CH₃ torsion in 2-fluoro-3-methylthiophene: the A–E splitting

The CH₃ group of 2-fluoro-3-methylthiophene (SMILES Cc1ccsc1F) turns about its C–C bond. In cm⁻¹, on 2π-periodic functions,

H = −5.4 d²/dφ² + V, V = 122(1 − cos 3φ)/2 − 7(1 − cos 6φ)/2.

V was fitted to MP2/def2-TZVP energies along a relaxed scan, and F = 5.4 comes from the reduced moment of inertia; the rounded numbers define H.

H mixes the waves exp(imφ) only within a class of m modulo 3. Let E_A and E_E be the lowest levels for m ≡ 0 and m ≡ 1, and bound δ = E_E − E_A. All claims are about this model, not about experiment.

Bounds, including derived ones, are rounded outwards (lower ones down, upper ones up). Widths, ratios and the difference of two Ritz values come from the printed numbers.

With c = cos 3φ, V = 54 − 61c + 7c² ≥ 0. The positive function exp(bc) has local energy Hψ/ψ = V + 48.6(bc − b²(1 − c²)). At b = 0.6 that is 36.504 − 31.84c + 24.496c², least at c = 0.650, so by Barta's inequality both levels are at least 26.15.

In plane waves the diagonal is 5.4m² + 57.5, and m is coupled to m ± 3 by −30.5 and to m ± 6 by 1.75. For E_E keep the 3 waves m = −2, 1, 4, whose diagonal entries are 79.1, 62.9, 143.9. The lowest eigenvector of this block is about (0.544, 0.811, 0.217), and gives E_E ≤ 34.30.

Since V ≥ 0 and E_E ≤ 34.3, on the omitted waves H − E_E is at least the diagonal matrix 5.4m² − 34.3, which is 100.7 at m = −5, 230.3 at m = 7, 311.3 at m = −8 and 505.7 at m = 10, and larger beyond. Eliminating them (a Schur complement) therefore takes at most Σₘ H_am H_mb/(5.4m² − 34.3) from the block, as a matrix in a and b. The corners lose 30.5²/100.7 + 1.75²/311.3 = 9.2477 at m = −2 and 30.5²/230.3 + 1.75²/505.7 = 4.0454 at m = 4; the off-diagonal entries beside them lose −0.530 and −0.232, and the diagonal loses 0.0437 at m = 1. With 31.63 subtracted from its diagonal, the lowered block has the positive pivots 38.22, 7.727, 0.084. So E_E ≥ 31.63.

Keeping more waves of least |m| in each class gives:

waves | E_A | E_E | δ | width/final δ | time
1 | ≤ 57.5 | ≤ 63.0 | no bound | – | 1 ms
3 | [31.62, 32.74] | [31.63, 34.30] | [−1.2, 2.7] | 5.4 | 8 ms
5 | [31.9289, 31.9314] | [32.651, 32.666] | [0.719, 0.738] | 0.026 | 20 ms
7 | [31.9292422, 31.9292448] | [32.6534454, 32.6534462] | [0.7242006, 0.7242040] | 4.7×10⁻⁶ | 30 ms

With 1 wave the omitted floor, 48.6 at |m| = 3, is not above the rounded upper bound 57.5, so E_A has no Schur bound. Barta's bound misses E_A by 5.8, or 8.0 times δ, and the Schur bound overtakes it with 3 waves. The two levels' brackets separate with 5 waves. The difference of two Ritz values is no bound: with 3 waves it is 1.6. For 2-fluoro-3-methylthiophene the splitting is 21.710 to 21.712 GHz, 0.134 of the free rotor's value 5.4 cm⁻¹.

Changing one thing at a time:

change | waves | E_A | δ | lower end/0.7242006
CD₃ (F = 2.76) | 9 | [23.563, 23.564] | [0.05617, 0.05618] | 0.0776
CT₃ (F = 1.88) | 11 | [19.597, 19.598] | [0.008494, 0.008495] | 0.0117
cos 6φ term dropped | 9 | [34.674, 34.675] | [0.684491, 0.684492] | 0.945
coefficient 122 lowered to 100 | 7 | [27.857, 27.858] | [1.096, 1.097] | 1.51
coefficient 122 raised to 140 | 7 | [34.931, 34.932] | [0.5220, 0.5221] | 0.721

Without the term in cos 6φ H is Mathieu's operator with q = 122/48.6 ≈ 2.51029. The deep-well formula 291.6·√(2/π)·q^(3/4)·exp(−4√q) gives 0.8206, which is 1.20 times the certified 0.684491.

Gaps and ratios use the printed bounds unless stated. Intermediate decimals and uncertified values are each rounded from full precision. The final splitting is the row with 7 waves.